Consistent marginals for the ANNNI chain

Each site n ∈ ℤ has a spin ½, with Pauli matrices Xₙ, Yₙ, Zₙ, and

H = Σₙ [−XₙXₙ₊₁ + 0.5 XₙXₙ₊₂ − Zₙ].

Bound the ground-state energy per site, e, by requiring a cluster's density matrix to look translation invariant.

Gaps and percentages come from the printed, rounded numbers, unless stated otherwise.

On sites 1…4, sharing each term equally among its copies gives

K = −(1/3) (X₁X₂ + X₂X₃ + X₃X₄) + (1/4) (X₁X₃ + X₂X₄) − (1/4) (Z₁ + Z₂ + Z₃ + Z₄),

whose translates add up to H. The sectors of K begin at −1.28051 for even parity of the number of steps down from all spins up and −1.089 for odd. So e ≥ −1.2806 (bounds are verified and rounded outwards). Averaged over translations, the true state has the same reduced density matrix (marginal) on sites 1, 2, 3 and on 2, 3, 4, and minimizing ⟨K⟩ under that condition raises the bound to −1.2151. To see what matters, each row below requires one more operator to have the same mean on all its copies in the cluster. Each was picked for its gain and simplicity, from up to 13 tried at that step.

operator | copies' means in the previous optimal density matrix | e ≥ | part of the full gain so far | lost if only this row is dropped (from unrounded values)
XₙXₙ₊₁ | 0.48, −0.05, 0.48 | −1.2551 | 39% | 81%
ZₙYₙ₊₁Yₙ₊₂ | −0.39, −0.22 | −1.2372 | 66% | 0.3%
Zₙ | 0.91, 0.83, 0.82, 0.91 | −1.2226 | 89% | 33%
YₙYₙ₊₁ | −0.28, −0.37, −0.31 | −1.2154 | 99.5% | 11%

The multipliers of these conditions add terms that cancel between translates. Rounded, they give the certificate

K′ = −0.18 X₁X₂ − 0.66 X₂X₃ − 0.16 X₃X₄ + 0.25 X₁X₃ + 0.25 X₂X₄ − 0.06 Z₁ − 0.42 Z₂ − 0.44 Z₃ − 0.08 Z₄ − 0.02 Z₁Y₂Y₃ + 0.02 Z₂Y₃Y₄ + 0.1 Y₁Y₂ − 0.2 Y₂Y₃ + 0.1 Y₃Y₄.

The sectors of K′ begin at −1.2173 for even parity and −1.182 for odd. So e ≥ −1.2173. The last row's −1.2154 uses the multipliers before rounding, and the full −1.2151 uses all the conditions, in separate certificates.

Matrix-product states of bond dimension χ give e ≤ −1.185 (χ = 2) and −1.1980 (χ = 4 to 32). The best product state found has −1.0556, so the correlation energy is about 0.1424. The table's three lower bounds impose no condition, equal means for the terms of H, and equal marginals. The gap from the third to −1.1980 is given relative to the correlation energy.

cluster | states | no condition | terms of H | marginals | gap | time
1, 2, 3 | 8 | −1.287 | −1.287 | −1.287 | 63% | 0.2 s
1…4 | 16 | −1.2806 | −1.245 | −1.2151 | 12% | 0.02 s
1…5 | 32 | −1.252 | −1.215 | −1.211 | 9.1% | 0.02 s
1…6 | 64 | −1.240 | −1.209 | −1.2060 | 5.6% | 0.05 s
1…7 | 128 | −1.233 | −1.20381 | −1.2001 | 1.5% | 0.5 s

Hence −1.2001 ≤ e ≤ −1.1980. The lower bound comes from the marginals on sites 1…7, by a separate certificate that is not printed. On sites 1…7, operators outside H close 64% of the gap left at −1.20381.

uncertified mean | optimum on 4 spins | on 7 | trial state
XₙXₙ₊₁ | 0.281 | 0.277 | 0.278
XₙXₙ₊₂ | −0.153 | −0.108 | −0.094
Zₙ | 0.858 | 0.869 | 0.873
ZₙYₙ₊₁Yₙ₊₂ | −0.276 | −0.265 | −0.270
YₙYₙ₊₁ | −0.318 | −0.317 | −0.322

The optimum has entropy 0.26 bits on sites 1…4 but 0.53 on 1, 2, 3, a drop that no translation-invariant state can have. On 1…7 the drop is 0.18 bits.

With coefficient g on O = Zₙ, equal marginals within sites 1…6 and freshly optimized trial states with χ ≤ 16 give:

g | e ≥ | e ≤ | product state | gap | ⟨O⟩ at the optimum | in the trial state
−0.25 | −0.6355 | −0.6259 | −0.5972 | 33% | 0.611 | 0.581
−0.5 | −0.804 | −0.790 | −0.722 | 21% | 0.728 | 0.730
−1 | −1.2060 | −1.1980 | −1.0556 | 5.6% | 0.863 | 0.873
−1.5 | −1.6542 | −1.6500 | −1.5000 | 2.8% | 0.922 | 0.927
−2 | −2.1231 | −2.1208 | −2.0000 | 1.9% | 0.950 | 0.953